Choosing N-representability conditions beyond P, Q and G: 8 electrons in 9 orbitals of borole

Borole (C₄H₅B, SMILES B1C=CC=C1, with its heavy atoms numbered from the left). Bond lengths in Å: C2–C3, C4–C5 1.34; C3–C4 1.49; B–C5 1.58. We keep 8 electrons in 9 localized RHF/6-31G orbitals, and freeze the other 26. Filled in the mean field: 1 = σ(C3–C4), 2 = σ(B–C5), 3 = π(C2–C3), 4 = π(C4–C5). Empty: 5 = p(B), 6 = π*(C2–C3), 7 = π*(C4–C5), 8 = σ*(B–C5), 9 = σ*(C3–C4).

H = Σ h_pq E_pq + ½ Σ (pq|rs)(E_pq E_rs − δ_qr E_ps), where E_pq = a_p†a_q + b_p†b_q, and a and b annihilate up and down electrons. Our bounds are for this finite model, defined by these rounded integrals, with h_pq = h_qp, (pq|rs) = (qp|rs) = (rs|pq) and all others zero. Repulsion integrals under 15 were replaced by their mean field. All energies are in millihartree.
h11 = −3409, h22 = −3047, h33 = −2469, h44 = −2737, h55 = −2041, h66 = −2227, h77 = −2531, h88 = −2078, h99 = −2438, h12 = −48, h18 = −15, h19 = 44, h28 = 233, h29 = −27, h34 = −127, h35 = 40, h36 = 234, h37 = −42, h45 = 98, h46 = −30, h47 = −40, h56 = −134, h57 = 134, h67 = 22, h89 = −67
(11|11) = 703, (11|22) = 265, (11|33) = 363, (11|44) = 363, (11|55) = 225, (11|66) = 402, (11|77) = 402, (11|88) = 253, (11|99) = 643, (22|22) = 657, (22|33) = 237, (22|44) = 384, (22|55) = 403, (22|66) = 233, (22|77) = 397, (22|88) = 581, (22|99) = 265, (33|33) = 437, (33|44) = 233, (33|55) = 258, (33|66) = 457, (33|77) = 237, (33|88) = 240, (33|99) = 364, (44|44) = 437, (44|55) = 258, (44|66) = 237, (44|77) = 457, (44|88) = 360, (44|99) = 364, (55|55) = 476, (55|66) = 253, (55|77) = 253, (55|88) = 418, (55|99) = 224, (66|66) = 504, (66|77) = 245, (66|88) = 237, (66|99) = 407, (77|77) = 504, (77|88) = 374, (77|99) = 407, (88|88) = 561, (88|99) = 255, (99|99) = 639
(13|13) = 17, (14|14) = 17, (16|16) = 21, (17|17) = 21, (19|19) = 154, (24|24) = 25, (25|25) = 24, (27|27) = 25, (28|28) = 131, (35|35) = 17, (36|36) = 135, (45|45) = 17, (47|47) = 135, (58|58) = 32, (69|69) = 20, (78|78) = 16, (79|79) = 20
(11|18) = 15, (11|28) = −19, (11|34) = 27, (11|35) = −31, (11|36) = −105, (11|45) = −31, (11|47) = 105, (11|56) = 20, (11|57) = −20, (11|67) = 23, (22|19) = −22, (22|28) = −53, (22|29) = 27, (22|35) = 29, (22|37) = 18, (22|46) = 18, (22|47) = −109, (33|19) = 67, (33|35) = −36, (33|37) = −27, (33|46) = −24, (33|47) = 21, (44|19) = −67, (44|28) = −71, (44|36) = −21, (44|37) = 24, (44|45) = −36, (44|46) = 27, (55|28) = 72, (55|35) = 39, (55|36) = 36, (55|45) = 39, (55|47) = −36, (66|19) = 87, (66|35) = −43, (66|37) = −29, (66|46) = −27, (66|47) = 28, (77|19) = −87, (77|28) = −88, (77|36) = −28, (77|37) = 27, (77|45) = −43, (77|46) = 29, (88|19) = −19, (88|28) = −31, (88|29) = 22, (88|35) = 32, (88|36) = 18, (88|37) = 16, (88|46) = 15, (88|47) = −97, (88|57) = 18, (99|28) = −22, (99|29) = −15, (99|34) = 22, (99|35) = −32, (99|36) = −103, (99|45) = −32, (99|47) = 103, (99|56) = 18, (99|57) = −18, (99|67) = 28
(13|16) = −18, (13|69) = −17, (14|17) = 18, (14|79) = −17, (16|69) = 20, (17|79) = −20, (19|36) = −39, (19|37) = −18, (19|46) = −18, (19|47) = −39, (24|27) = −24, (24|58) = 16, (24|78) = 16, (25|58) = 26, (27|78) = −18, (28|45) = 29, (28|47) = 42, (34|36) = −16, (34|47) = 16, (36|47) = −16, (36|56) = −28, (36|67) = −20, (47|57) = −28, (47|67) = 20

How cheaply can we bound the energy E of the lowest singlet to within 0.7? The variational 2-RDM (two-electron reduced density matrix) lower bound, or bootstrap, is a semidefinite program. Its unknowns are the one- and two-body moments (expectation values), and it minimizes ⟨H⟩ under conditions that the true state meets. The moments that it finds, the minimizer, need not be those of any state. They can be taken real, and averaged over spin rotations and the changes of orbitals' signs that leave H unchanged. We start with the sum rules ⟨N⟩ = 8, ⟨E_pq N⟩ = 8⟨E_pq⟩ and ⟨S²⟩ = 0, and with ⟨O†O⟩ ≥ 0 for every O that removes two electrons (the P condition), adds two (Q) or moves one (G). At each step we try further conditions, going on to larger ones, up to a limit, if none gains much. We shortlist them by their results, and from that list keep the cheapest that meets the target, or else the cheapest that gains at least nine tenths as much as the best.

For orbital 1, say, α1 = a1†a1, β1 = b1†b1, α1′ = 1 − α1, n1 = E11, m1 = 2 − n1, S1 is its spin, and z1, s1 and d1 project on zero, single and double occupation. A configuration lists the number of electrons in each orbital. The upper bound comes from a truncated configuration-interaction (CI) trial state, here CISDTQ (up to four electrons moved from 222200000), at −13919.45. Its main configurations, with their weights rounded down, are 222200000 88.7%, 220202000 3.6%, 222000200 3.5%, 022200002 0.50%, 202200020 0.45%, 222010100 0.38%. We build several such states with the help of full CI, which is affordable here, and pick one with a small error. Full CI also guides the search, by showing how much is left to gain. Numbers are computed in floating point unless they are called proved. Proved bounds are rounded outwards. Unproved energies and gains can be off by 1 in their last digit, as we round them so that they add up. Working uses the printed numbers, an expectation value given without working uses the unrounded moments, and a 0 may be a small number rounded.

Step 1. P, Q and G give −13928.43, which leaves a gap of 8.98. We show a few of the moments, rounded, in units of 10⁻⁴. We mostly pick ones that differ a lot from the trial state's, or that a test below depends on.
moment | meaning | trial state | minimizer
m3 | holes in π(C2–C3) | 992 | 1232
m4 | holes in π(C4–C5) | 1009 | 1248
n5 | electrons in p(B) | 168 | 348
m1m4 | holes in σ(C3–C4) times holes in π(C4–C5) | 34 | 244
m1n9 | holes in σ(C3–C4) times electrons in σ*(C3–C4) | 266 | 364
E43 | an electron from π(C2–C3) to π(C4–C5) | 316 | 573
E75 | an electron from p(B) to π*(C4–C5) | −254 | −401
Against the trial state, the minimizer changes the terms of H that move no electrons by +26.1. Among the others, it saves most on moving an electron from π(C2–C3) to π(C4–C5) (−3.9), then an electron from p(B) to π*(C4–C5) (−2.9), then an electron from p(B) to π*(C2–C3) (−2.6).
With K = n5 + n6 + n7 + n8 + n9 electrons excited, ⟨K(K − 1)⟩/⟨K⟩ would be 1 for double excitations alone. It is 1.11 in the trial state and 1.74 in the minimizer, whose excitations come in larger bunches.

Erdahl's T1 condition is ⟨O†O + OO†⟩ ≥ 0 for any sum O of products of three annihilators. The three-body terms cancel. T2 is like T1, but for products of a creator followed by two annihilators. The negative eigenvalues of the whole T1 matrix, over spin orbitals, add up to −3249 in those units, with most weight on products of the orbitals 347 (6%), 179 (5%), 169 (5%) and 346 (4%). Those of T2 add up to −15867, led by 7†47 (2%), 4†19 (2%), 3†19 (2%) and 6†36 (1%).

To find the numbered tests, we scan thousands of simple inequalities at the minimizer, and pick a few that it breaks, favouring short ones with a large estimated gain.

(1) An odd number of electrons in σ(C3–C4), π(C4–C5) and σ*(C3–C4) leaves a net spin. With Y = m1 − m4 − n9 + 1 and T = S1 + S4 + S9, Y + 2Tz is odd, so its square is at least 1, and averaging over rotations gives 3Y² + 4T² ≥ 3.
⟨Y²⟩ = ⟨1 + 3 m1 − m4 − n9 + 2 z1 + 2 z4 + 2 d9 − 2 m1m4 − 2 m1n9 + 2 m4n9⟩ = 10000 + 3(219) − 1248 − 207 + 2(85) + 2(516) + 2(73) − 2(244) − 2(364) + 2(159) = 9652
⟨T²⟩ = ⟨¾ s1 + ¾ s4 + ¾ s9 + 2 S1·S4 + 2 S1·S9 + 2 S4·S9⟩ = ¾(48) + ¾(217) + ¾(61) + 2(−14) + 2(−37) + 2(3) = 148.5
⟨3Y² + 4T² − 3⟩ = 3(9652) + 4(148.5) − 30000 = −450, which is impossible. The trial state gives 58.

(2) This tests the spins and occupations of σ(C3–C4), π(C4–C5) and σ*(C3–C4) with the T2 operators u = a3†a1a9, v = b4†a1b9 and w = b4†b1a9, writing (u,v) for ⟨u†v + vu†⟩.
(u,u) = ⟨α1α3′α9 + α1′α3α9′⟩ = ⟨½ m1 − ¼ m1m3 − ¼ m1n9 + ¼ m3n9 − ⅓ S1·S3 + ⅓ S1·S9 − ⅓ S3·S9⟩ = ½(219) − ¼(256) − ¼(364) + ¼(176) − ⅓(−15) + ⅓(−37) − ⅓(9) ≈ −11.8, which is already impossible
(v,v) = ⟨α1β4′β9 + α1′β4β9′⟩ = ⟨½ m1 − ¼ m1m4 − ¼ m1n9 + ¼ m4n9 + ⅓ S1·S4 − ⅓ S1·S9 − ⅓ S4·S9⟩ = ½(219) − ¼(244) − ¼(364) + ¼(159) + ⅓(−14) − ⅓(−37) − ⅓(3) ≈ 3.9
(w,w) = ⟨β1β4′α9 + β1′β4α9′⟩ = ⟨½ m1 − ¼ m1m4 − ¼ m1n9 + ¼ m4n9 − ⅓ S1·S4 − ⅓ S1·S9 + ⅓ S4·S9⟩ = ½(219) − ¼(244) − ¼(364) + ¼(159) − ⅓(−14) − ⅓(−37) + ⅓(3) = 15.25
(u,v) = ⟨a9†b4†b9a3⟩ = ⟨⅙ E43n9 + ⅓ E93E49⟩ = ⅙(81) + ⅓(−57) = −5.5
(u,w) = ⟨a1†b4†b1a3⟩ = ⟨−⅙ E43m1 + ⅓ E41E13⟩ = −⅙(93) + ⅓(10) ≈ −12.2
(v,w) = ⟨−a1†b9†b1a9⟩ = ⟨⅔ S1·S9⟩ = ⅔(−37) ≈ −24.7
For O = u + v + w, (O,O) = −11.8 + 3.9 + 15.25 + 2(−5.5) + 2(−12.2) + 2(−24.7) ≈ −77, which is impossible. The trial state gives 7.7.

T2′ extends T2 by letting each of its two squares add its own single annihilators, on any of the same orbitals, to O. Braces limit O to some orbitals. Three sets in braces give the orbitals for each of O's three factors. Doublet or quartet limits O to that spin. We can ask that a few orbitals have a positive reduced density matrix, with only the electron numbers and spins that the other orbitals can complete. Its higher moments are new unknowns, shared with any other condition on those orbitals.
A condition's cost is its number of Lagrange multipliers: one for an equation or inequality, and r(r + 1)/2 for each spin block with r rows, which makes 10044 for P, Q and G. Its least eigenvalue is that of its matrix at the current minimizer, in the moments' units, with a row for each distinct product of operators. Its gain is the rise in the bound when we add it and solve again. A density matrix has a row for each allowed state. Higher moments are chosen to make the least eigenvalue as large as possible, even where kept conditions share them.
To search for good orbitals for a type of condition, we estimate the gains of many choices, solve with up to three of the most promising, and list the best. Other candidates may just take the orbitals of a numbered test. In all we solve with 17 conditions, and list 10.
condition | cost | least eigenvalue | gain
(2) with any coefficients | 6 | −26 | 0.19
T2 on {3,4}†{1}{9} | 13 | −29 | 0.20
density matrix of {1,7,9} | 105 | −1.4 | 0.31
doublet T1 on {1,9}{1,9}{3,4,5,6,7} | 210 | −41 | 0.99
(1) for every choice of orbitals | 252 | – | 0.11
T2′ on {3,4,5,6,7}†{3,4}{6,7} | 1485 | −27 | 0.61
T1 on {1,3,4,6,7,9} | 2695 | −41 | 1.84
doublet T1 on {1,3,4}{1,3,5,7,9}{1,3,5,6,7,9} | 3486 | −42 | 1.63
T2′ on {3,4,5,6,7}†{3,4,6,7}{3,4,6,7} | 4560 | −75 | 1.40
T1 on {1,3,4,5}{5,6,7,9}{1,3,4,6,7,9} | 5217 | −56 | 2.51
We keep T1 on {1,3,4,5}{5,6,7,9}{1,3,4,6,7,9}, and the gap falls to 6.47.

Step 2.
moment | meaning | trial state | minimizer
n5 | electrons in p(B) | 168 | 304
m1m3 | holes in σ(C3–C4) times holes in π(C2–C3) | 34 | 225
m2n5 | holes in σ(B–C5) times electrons in p(B) | 33 | 134
n7n8 | electrons in π*(C4–C5) times electrons in σ*(B–C5) | 30 | 181
E43 | an electron from π(C2–C3) to π(C4–C5) | 316 | 476
⟨K(K − 1)⟩/⟨K⟩ is 1.76, against 1.11 in the trial state.

The negative eigenvalues of T1 add up to −2087, led by 247 (5%), 248 (4%), 258 (4%) and 278 (3%). Those of T2 add up to −11031, led by 7†28 (2%), 8†47 (2%), 7†47 (2%) and 4†28 (1%).

(3) This tests the amplitude for moving a pair from σ(B–C5) to π*(C4–C5) with the T2 operators u = a7†a2a8, v = a6†a2a8 and w = b2†b7a8.
(u,u) = ⟨α2α7′α8 + α2′α7α8′⟩ = ⟨½ n8 + ¼ m2n7 − ¼ m2n8 − ¼ n7n8 − ⅓ S2·S7 + ⅓ S2·S8 − ⅓ S7·S8⟩ = 5
(v,v) = ⟨α2α6′α8 + α2′α6α8′⟩ = ⟨½ n8 + ¼ m2n6 − ¼ m2n8 − ¼ n6n8 − ⅓ S2·S6 + ⅓ S2·S8 − ⅓ S6·S8⟩ = 0
(w,w) = ⟨β2′β7α8 + β2β7′α8′⟩ = ⟨1 − ½ m2 − ½ n7 − ½ n8 + ¼ m2n7 + ¼ m2n8 + ¼ n7n8 − ⅓ S2·S7 + ⅓ S2·S8 − ⅓ S7·S8⟩ = 9454
(u,v) = ⟨a7†a6α2′ − a7†a6α8⟩ = ⟨⅙ E76m2 − ⅙ E76n8 + ⅙ E72E26 + ⅙ E86E78⟩ = −12
(u,w) = ⟨a7†b7†b2a2⟩ = ⟨½ E72²⟩ = −315
(v,w) = ⟨a6†b7†b2a2⟩ = ⟨½ E62E72⟩ = −26
For O = 20u + 16v + w, (O,O) = 400(5) + 256(0) + 9454 + 640(−12) + 40(−315) + 32(−26) = −9658, which is impossible. The trial state gives 5431.

(4) An odd number of electrons in σ(B–C5), p(B) and σ*(B–C5) leaves a net spin. With Y = m2 − n5 − n8 + 1 and T = S2 + S5 + S8, Y + 2Tz is odd, so 3Y² + 4T² ≥ 3.
⟨Y²⟩ = ⟨1 + 3 m2 − n5 − n8 + 2 z2 + 2 d5 + 2 d8 − 2 m2n5 − 2 m2n8 + 2 n5n8⟩ = 10000 + 3(201) − 304 − 174 + 2(79) + 2(49) + 2(61) − 2(134) − 2(304) + 2(72) = 9771
⟨T²⟩ = ⟨¾ s2 + ¾ s5 + ¾ s8 + 2 S2·S5 + 2 S2·S8 + 2 S5·S8⟩ = ¾(43) + ¾(206) + ¾(53) + 2(−1) + 2(−31) + 2(−6) = 150.5
⟨3Y² + 4T² − 3⟩ = 3(9771) + 4(150.5) − 30000 = −85, which is impossible. The trial state gives 50.

We solve with 13 conditions, and list 9.
condition | cost | least eigenvalue | gain
(3) with any coefficients | 6 | −16 | 0.09
T2 on {2,6,7}†{8}{2,7} | 99 | −22 | 0.10
density matrix of {2,5,8} | 105 | −0.28 | 0.08
density matrix of {2,4,7,8} | 945 | −0.64 | 0.51
doublet T1 on {2,5,7}{2,5,8}{3,4,5,7,8} | 1176 | −19 | 0.43
quartet T2 on {2,3,4,5,8}†{2,5,7,8}{4,5,7,8} | 1275 | −23 | 0.25
T1 on {1,3,4,6,7,9} | 2695 | −24 | 0.28
T1 on {2,3,4,5,6,7,8} | 6958 | −36 | 1.32
quartet T2 on {1,2,3,4,5,7,8}†{2,4,5,6,7,8}{3,4,5,6,7,8} | 10878 | −34 | 1.26
The last addition has cut the gain of T1 on {1,3,4,6,7,9} from 1.84 to 0.28. We keep T1 on {2,3,4,5,6,7,8}, and the gap falls to 5.15.

Step 3.
moment | meaning | trial state | minimizer
z1 | σ(C3–C4) empty | 59 | 73
m1m3 | holes in σ(C3–C4) times holes in π(C2–C3) | 34 | 217
m3m4 | holes in π(C2–C3) times holes in π(C4–C5) | 136 | 381
E21 | an electron from σ(C3–C4) to σ(B–C5) | 9 | 46
E43 | an electron from π(C2–C3) to π(C4–C5) | 316 | 446
⟨K(K − 1)⟩/⟨K⟩ is 1.69, against 1.11 in the trial state.

The negative eigenvalues of T1 add up to −1180, led by 149 (4%), 179 (4%), 247 (4%) and 189 (4%). Those of T2 add up to −6846, led by 3†16 (2%), 6†39 (2%), 7†49 (1%) and 7†47 (1%).

(5) This tests the amplitude for moving an electron from σ(C3–C4) to σ(B–C5) with the T2 operators u = b1†a1a8, v = b1†a2a8 and w = b9†a8a9.
(u,u) = ⟨α1β1′α8 + α1′β1α8′⟩ = ⟨½ m1 − z1 + ⅔ S1·S8⟩ = ½(203) − 73 + ⅔(−6) = 24.5
(v,v) = ⟨β1′α2α8 + β1α2′α8′⟩ = ⟨½ m2 − ¼ m1m2 + ¼ m1n8 − ¼ m2n8 + ⅓ S1·S2 + ⅓ S1·S8 + ⅓ S2·S8⟩ = ½(190) − ¼(60) + ¼(46) − ¼(273) + ⅓(3) + ⅓(−6) + ⅓(−34) ≈ 10.9
(w,w) = ⟨α8α9β9′ + α8′α9′β9⟩ = ⟨½ n9 − d9 + ⅔ S8·S9⟩ = ½(188) − 66 + ⅔(2) ≈ 29.3
(u,v) = ⟨−a2†a1 + a2†a1β1′ + a2†a1α8⟩ = ⟨−½ E21 + ½ E21m1 + ⅙ E21n8 − ⅙ E81E28⟩ = −½(46) + ½(7) + ⅙(1) − ⅙(−3) ≈ −18.8
(u,w) = ⟨a1†b9†b1a9⟩ = ⟨−⅔ S1·S9⟩ = −⅔(−37) ≈ 24.7
(v,w) = ⟨a2†b9†b1a9⟩ = ⟨⅙ E21n9 + ⅓ E91E29⟩ = ⅙(6) + ⅓(−5) ≈ −0.7
For O = 4u + 3v − 3w, (O,O) = 16(24.5) + 9(10.9) + 9(29.3) + 24(−18.8) − 24(24.7) − 18(−0.7) ≈ −278, which is impossible. The trial state gives 84. Mixing in 278/362 ≈ 77% of the trial state would repair it, so alone it can close at most that much of the gap.

We solve with 11 conditions, and list 10.
condition | cost | least eigenvalue | gain
(5) alone | 1 | – | 0.04
T2 on {1,9}†{8}{1,2,9} | 99 | −9.0 | 0.05
density matrices of all pairs | 540 | 0.18 | 0.00
density matrices of {1,2,8,9} and {1,5,7,9} | 1890 | −0.47 | 0.51
quartet T2 on {3,4,5,6,7}†{3,5,6,7,9}{4,5,6,7,9} | 2850 | −13 | 0.32
quartet T1 | 3570 | −16 | 0.18
quartet T2 on {3,4,5,6,7,9}†{1,3,4,5,6,7,9}{2,3,4,5,6,7,9} | 14196 | −34 | 0.74
quartet T2 on {1,3,4,5,6,7}†{1,3,4,5,6,7,8,9}{2,3,4,5,6,7,8,9} | 23436 | −41 | 0.91
all of T1 | 32490 | −45 | 1.02
T2′ on {1,3,4,5,6,7,9}†{1,3,4,6,7}{1,3,4,5,6,7,9} | 64155 | −87 | 2.53
We keep T2′ on {1,3,4,5,6,7,9}†{1,3,4,6,7}{1,3,4,5,6,7,9}, and the gap falls to 2.62.

Step 4.
moment | meaning | trial state | minimizer
m4 | holes in π(C4–C5) | 1009 | 1102
n5 | electrons in p(B) | 168 | 224
m1m2 | holes in σ(C3–C4) times holes in σ(B–C5) | 2 | 40
E21 | an electron from σ(C3–C4) to σ(B–C5) | 9 | 43
E75 | an electron from p(B) to π*(C4–C5) | −254 | −305
Against the trial state, the minimizer changes the terms of H that move no electrons by +9.54. Among the others, it saves most on moving an electron from p(B) to π*(C4–C5) (−1.06), then an electron from π(C2–C3) to π(C4–C5) (−0.91), then two electrons from σ(B–C5) and π(C4–C5) to π*(C4–C5) and σ*(B–C5) (−0.83).
⟨K(K − 1)⟩/⟨K⟩ is 1.29, against 1.11 in the trial state.

The negative eigenvalues of T1 add up to −588, led by 247 (8%), 189 (7%), 248 (7%) and 289 (6%). Those of T2 add up to −2620, led by 2†19 (2%), 4†19 (2%), 8†47 (2%) and 7†28 (2%).

(6) This tests the amplitude for moving an electron from σ(C3–C4) to σ(B–C5) with the T2 operators u = b1†a1a8, v = b1†a2a8, w = b9†a8a9 and x = b8†a8a9.
(u,u) = ⟨α1β1′α8 + α1′β1α8′⟩ = ⟨½ m1 − z1 + ⅔ S1·S8⟩ = 20
(v,v) = ⟨β1′α2α8 + β1α2′α8′⟩ = ⟨½ m2 − ¼ m1m2 + ¼ m1n8 − ¼ m2n8 + ⅓ S1·S2 + ⅓ S1·S8 + ⅓ S2·S8⟩ = 8
(w,w) = ⟨α8α9β9′ + α8′α9′β9⟩ = ⟨½ n9 − d9 + ⅔ S8·S9⟩ = 27
(x,x) = ⟨α8β8′α9 + α8′β8α9′⟩ = ⟨½ n8 − d8 + ⅔ S8·S9⟩ = 28
(u,v) = ⟨−a2†a1 + a2†a1β1′ + a2†a1α8⟩ = ⟨−½ E21 + ½ E21m1 + ⅙ E21n8 − ⅙ E81E28⟩ = −18
(u,w) = ⟨a1†b9†b1a9⟩ = ⟨−⅔ S1·S9⟩ = 21
(u,x) = ⟨a9†b1†b8a1⟩ = ⟨−⅙ E98m1 + ⅓ E91E18⟩ = 4
(v,w) = ⟨a2†b9†b1a9⟩ = ⟨⅙ E21n9 + ⅓ E91E29⟩ = −2
(v,x) = ⟨a9†b1†b8a2⟩ = ⟨⅙ E12E98 + ⅓ E92E18⟩ = 3
(w,x) = ⟨b9†b8 − b9†b8α8 − b9†b8α9⟩ = ⟨½ E98 − ½ E98n9 − ½ n8E98⟩ = 16
For O = 10u + 9v − 6w + x, (O,O) = 100(20) + 81(8) + 36(27) + 28 + 180(−18) − 120(21) + 20(4) − 108(−2) + 18(3) − 12(16) = −1954, which is impossible. The trial state gives 782.

condition | cost | least eigenvalue | gain
(6) with any coefficients | 10 | −9.2 | 0.06
density matrix of {1,2,8,9} | 945 | −0.28 | 0.30
quartet T1 | 3570 | −14 | 0.13
T2′ on {1,2,4,7,8,9}†{1,5,9}{1,2,4,7,8} | 21336 | −14 | 0.18
all of T1 | 32490 | −16 | 0.44
We keep all of T1, and the gap falls to 2.18.

Step 5.
moment | meaning | trial state | minimizer
m4 | holes in π(C4–C5) | 1009 | 1091
n5 | electrons in p(B) | 168 | 219
m2m3 | holes in σ(B–C5) times holes in π(C2–C3) | 14 | 78
E43 | an electron from π(C2–C3) to π(C4–C5) | 316 | 371
E75 | an electron from p(B) to π*(C4–C5) | −254 | −302

The whole T1 matrix has hardly any negative part. The negative eigenvalues of T2 add up to −556, led by 8†28 (7%), 2†28 (5%), 7†28 (3%) and 7†47 (3%).

condition | cost | least eigenvalue | gain
density matrix of {1,2,8,9} | 945 | −0.06 | 0.07
density matrices of {1,2,8,9} and {2,4,7,8} | 1890 | −0.07 | 0.16
quartet T1 | 3570 | 0 | 0.00
quartet T2 | 52650 | −4.1 | 0.18
We keep quartet T2, and the gap falls to 2.00.

In one more step we solve with 3 conditions, but the one that we would keep narrows the gap by only 3%. We stop without it.

These five additions cost 161470, and fall short of the target. Leaving out each addition in turn would lose 0.00, 0.00, 1.38, 0.16 and 0.18. For comparison, P, Q and G would leave 4.13 with all of T1 at a cost of 32490, or 0.62 with all of T2′ at a cost of 332028.

For the conditions that we kept, the Lagrange multipliers write H as a constant plus terms with nonnegative expectation values (a sum-of-squares certificate, too long to print). Rounding them and the trial state, checking in exact arithmetic and rounding the result outwards proves −13921.46 ≤ E ≤ −13919.45.
Evaluating the certificate in the trial state shows where the remaining gap is, rounded so as to add up: 0.11 in P, 0.01 in Q, 0.82 in G, 0.55 in T2′ on {1,3,4,5,6,7,9}†{1,3,4,6,7}{1,3,4,5,6,7,9}, 0.34 in all of T1 and 0.17 in quartet T2. The other conditions have under 0.01 each. Full CI gives −13919.58, so 0.13 of the gap is the trial state's own error.